Uncertainty principles compared for a quadratic potential with a 1/r³ core in three dimensions

(a) A particle in three dimensions has H = −∇² + V with V = r² + 1/(2r³) (ħ²/2m = 1). E₀ is its lowest energy with angular momentum ℓ = 1. Find which inequalities for the kinetic energy T bound E₀, and how well.
(b) As in (a), with V = r² + 4/r³.
(c) As in (a), with V = r² + 9/r³.

Bounds are rounded outwards (lower ones down, upper ones up). Gaps and percentages come from the rounded numbers as printed.

(a) Writing ψ = rYf(r), with Y a spherical harmonic, makes f a radial function in 5 dimensions, with ∇²f = f″ + 4f′/r and weight r⁴.

The radial field r^q has divergence (q + 4)r^(q − 1), so Cauchy–Schwarz gives 4T⟨r^(2q)⟩ ≥ (q + 4)²⟨r^(q − 1)⟩². The power means ⟨r^k⟩^(1/k) grow with k.

Hardy, q = −1. T ≥ (9/4)⟨1/r²⟩, so H ≥ U = r² + 9/(4r²) + 1/(2r³), and
  r³(U − 81/25) = r⁵ − 81r³/25 + 9r/4 + 1/2 = r(r − 13/10)²(r² + 13r/5 + 183/100) + (91/250)(r − 7/6)² + 199r/30000 + 41/9000 ≥ 0
gives E₀ ≥ 81/25 = 3.24.

Coulomb, q = 0. With s = 1/⟨1/r⟩, T ≥ 4/s², while ⟨r²⟩ ≥ s² and ⟨1/r³⟩ ≥ 1/s³. So ⟨H⟩ ≥ F = s² + 4/s² + 1/(2s³), and
  s³(F − 33/8) = s⁵ − 33s³/8 + 4s + 1/2 = (s − 29/20)²(s³ + 29s²/10 + 873s/400 + 29/125) + 2691s/32000 + 611/50000 ≥ 0
gives E₀ ≥ 33/8 = 4.125.

Heisenberg, q = 1. With s = √⟨r²⟩, T ≥ 25/(4s²), while ⟨r²⟩ = s² and ⟨1/r³⟩ ≥ 1/s³. So ⟨H⟩ ≥ F = s² + 25/(4s²) + 1/(2s³), and
  s³(F − 61/12) = s⁵ − 61s³/12 + 25s/4 + 1/2 = s(s − 8/5)²(s² + 16s/5 + 779/300) + (44/375)(s − 2)² + 539s/7500 + 23/750 ≥ 0
gives E₀ ≥ 61/12 > 5.083.

Upper bound. The mean energy of any trial state is at least E₀. Take f = φ = r^(8/3) e^(−10r/3), so that f′/φ = 8/(3r) − 10/3. Averaging over the normalized φ², ⟨rⁿ⁺¹⟩/⟨rⁿ⟩ = (3n + 31)/20, so ⟨1/r³⟩ = 40/77, ⟨1/r²⟩ = 4/7, ⟨1/r⟩ = 5/7 and ⟨r²⟩ = 527/200. Then
  kinetic = ⟨100/9 − 160/(9r) + 64/(9r²)⟩ = 100/9 − 800/63 + 256/63 = 52/21
  potential = ⟨r² + 1/(2r³)⟩ = 527/200 + 20/77 = 44579/15400
and E₀ ≤ 52/21 + 44579/15400 < 5.371.

So 5.083 ≤ E₀ ≤ 5.371, a gap of 7.5% of the height above the bottom of the well (3.83). Numerically (uncertified) E₀ ≈ 5.3133. On the same scale the lower bounds 3.240, 4.125 and 5.083 miss it by 54%, 31% and 6.0%, and the upper by 1.5%.

(b) Hardy, q = −1. T ≥ (9/4)⟨1/r²⟩, so H ≥ U = r² + 9/(4r²) + 4/r³, and
  r³(U − 35/8) = r⁵ − 35r³/8 + 9r/4 + 4 = r(r − 19/12)²(r² + 19r/6 + 151/48) + (437/216)(r − 7/5)² + 109r/3840 + 187/5400 ≥ 0
gives E₀ ≥ 35/8 > 4.37.

Coulomb, q = 0. With s = 1/⟨1/r⟩, T ≥ 4/s², while ⟨r²⟩ ≥ s² and ⟨1/r³⟩ ≥ 1/s³. So ⟨H⟩ ≥ F = s² + 4/s² + 4/s³, and
  s³(F − 76/15) = s⁵ − 76s³/15 + 4s + 4 = s(s − 5/3)²(s² + 10s/3 + 49/15) + (44/27)(s − 137/88)² + 239/4752 ≥ 0
gives E₀ ≥ 76/15 > 5.06.

Heisenberg, q = 1. With s = √⟨r²⟩, T ≥ 25/(4s²), while ⟨r²⟩ = s² and ⟨1/r³⟩ ≥ 1/s³. So ⟨H⟩ ≥ F = s² + 25/(4s²) + 4/s³, and
  s³(F − 93/16) = s⁵ − 93s³/16 + 25s/4 + 4 = s(s − 7/4)²(s² + 7s/2 + 27/8) + (35/32)(s − 523/280)² + 13191/71680 ≥ 0
gives E₀ ≥ 93/16 > 5.81.

Upper bound. Take f = φ = r⁴ e^(−7r/2), so that f′/φ = 4/r − 7/2. Averaging over the normalized φ², ⟨rⁿ⁺¹⟩/⟨rⁿ⟩ = (n + 13)/7, so ⟨1/r³⟩ = 343/1320, ⟨1/r²⟩ = 49/132, ⟨1/r⟩ = 7/12 and ⟨r²⟩ = 26/7. Then
  kinetic = ⟨49/4 − 28/r + 16/r²⟩ = 49/4 − 49/3 + 196/33 = 245/132
  potential = ⟨r² + 4/r³⟩ = 26/7 + 343/330 = 10981/2310
and E₀ ≤ 245/132 + 10981/2310 = 10179/1540 < 6.61.

So 5.81 ≤ E₀ ≤ 6.61, a gap of 25% of the height above the bottom of the well (3.16). Numerically (uncertified) E₀ ≈ 6.576. On the same scale the lower bounds 4.37, 5.06 and 5.81 miss it by 70%, 48% and 24%, and the upper by 1.1%.

(c) Hardy, q = −1. T ≥ (9/4)⟨1/r²⟩, so H ≥ U = r² + 9/(4r²) + 9/r³, and
  r³(U − 87/16) = r⁵ − 87r³/16 + 9r/4 + 9 = (r − 7/4)²(r³ + 7r²/2 + 15r/4 + 45/32) + (r − 69/32)² + 45/1024 ≥ 0
gives E₀ ≥ 87/16 > 5.437.

Coulomb, q = 0. With s = 1/⟨1/r⟩, T ≥ 4/s², while ⟨r²⟩ ≥ s² and ⟨1/r³⟩ ≥ 1/s³. So ⟨H⟩ ≥ F = s² + 4/s² + 9/s³, and
  s³(F − 6) = s⁵ − 6s³ + 4s + 9 = (s − 11/6)²(s³ + 11s²/3 + 49s/12 + 143087/54048) + (361/486432)(s − 445/38)² ≥ 0
gives E₀ ≥ 6.

Heisenberg, q = 1. With s = √⟨r²⟩, T ≥ 25/(4s²), while ⟨r²⟩ = s² and ⟨1/r³⟩ ≥ 1/s³. So ⟨H⟩ ≥ F = s² + 25/(4s²) + 9/s³, and
  s³(F − 199/30) = s⁵ − 199s³/30 + 25s/4 + 9 = s(s − 19/10)²(s² + 19s/5 + 1259/300) + (836/375)(s − 2)² + 521s/30000 + 31/375 ≥ 0
gives E₀ ≥ 199/30 > 6.633.

Upper bound. Take f = φ = r^(11/2) e^(−4r), so that f′/φ = 11/(2r) − 4. Averaging over the normalized φ², ⟨rⁿ⁺¹⟩/⟨rⁿ⟩ = (n + 16)/8, so ⟨1/r³⟩ = 256/1365, ⟨1/r²⟩ = 32/105, ⟨1/r⟩ = 8/15 and ⟨r²⟩ = 17/4. Then
  kinetic = ⟨16 − 44/r + 121/(4r²)⟩ = 16 − 352/15 + 968/105 = 184/105
  potential = ⟨r² + 9/r³⟩ = 17/4 + 768/455 = 10807/1820
and E₀ ≤ 184/105 + 10807/1820 = 41989/5460 < 7.691.

So 6.633 ≤ E₀ ≤ 7.691, a gap of 36% of the height above the bottom of the well (2.95). Numerically (uncertified) E₀ ≈ 7.6684. On the same scale the lower bounds 5.437, 6.000 and 6.633 miss it by 76%, 57% and 35%, and the upper by 0.77%.